Ground state of 5 particles with the Riesz repulsion 1/r² on an oblate spheroid

5 identical classical particles lie on the spheroid ρ² + (z/0.25)² = 1 (ρ is the distance from the z axis). Each of the 10 pairs adds v = 1/r², with r the straight-line distance. Enclose the lowest energy E₀ over all configurations.

Bounds are rounded outwards (lower ones down, upper ones up) after allowing for numerical error, which can move even a round value. Gaps come from the printed bounds.

The tangent in r² at r = 1.58 gives v ≥ 0.80115 − 0.16047r² (rounded outwards). All points lie in a ball of squared radius 1, so Σ_pairs r² ≤ 25, and E₀ ≥ 3.99. A regular 5-gon at ρ = 1 has the distances 1.176, 1.902. Unrounded, they give v = 0.724, 0.276, so E₀ ≤ 5.00001.

The best of 600 numerical descents (point group D5h), with its particles grouped by place on the meridian, and with distances and energies from the unrounded positions:
particles | ρ | z | azimuths φ (°) | nearest r | Σv within
5 | 1 | 0 | 0 72 144 216 288 | 1.176 | 5.00000
The total, verified and rounded up, gives E₀ ≤ 5.00001.

Let K(x, x′) = Σ_m K_m(s, s′) cos m(φ − φ′), s being the place on the meridian. If each K_m is a positive semidefinite form in a few functions of s, then Σ_ij K, with i = j included, is a sum of squares. Subtracting it and sharing the one-body terms among the pairs gives E₀ ≥ 10 min [v − 2K(x, x′) + W(x) + W(x′)] with W = −K(x, x)/4. With functions adapted to the trial configuration above, a semidefinite program picks K at sampled positions, and the minimum is then bounded rigorously on small cells that cover all positions. Its dual, the relaxed optimum, is a pair distribution that no configuration need have. The table gives its (uncertified) particle count and mean z. Gaps are relative to 5a|v′(a)| = 7.18, with a = 1.18 the median nearest distance.
functions for m = 0, 1, … | relaxed optimum | lower bound | gap | seconds
2 1 | 5 at ≈0 | 3.99 | 14% | 5.3
4 1 1 | 5 at ≈0 | 4.747 | 3.5% | 5.5
4 3 2 1 1 | 5 at ≈0 | 4.99968 | 0.0046% | 6.1

A harmonic costs nothing on a thin ring where its own sum vanishes. On the trial's largest row, the unrounded angles give Σ_ij cos m(φ − φ′) = 0 for m = 1 to 4. Most of the best kernel's gap of 0.00033 is lost in passing from sampled positions to whole cells.

In all, 4.99968 ≤ E₀ ≤ 5.00001, a gap of 0.0046% against the tangent's 14%.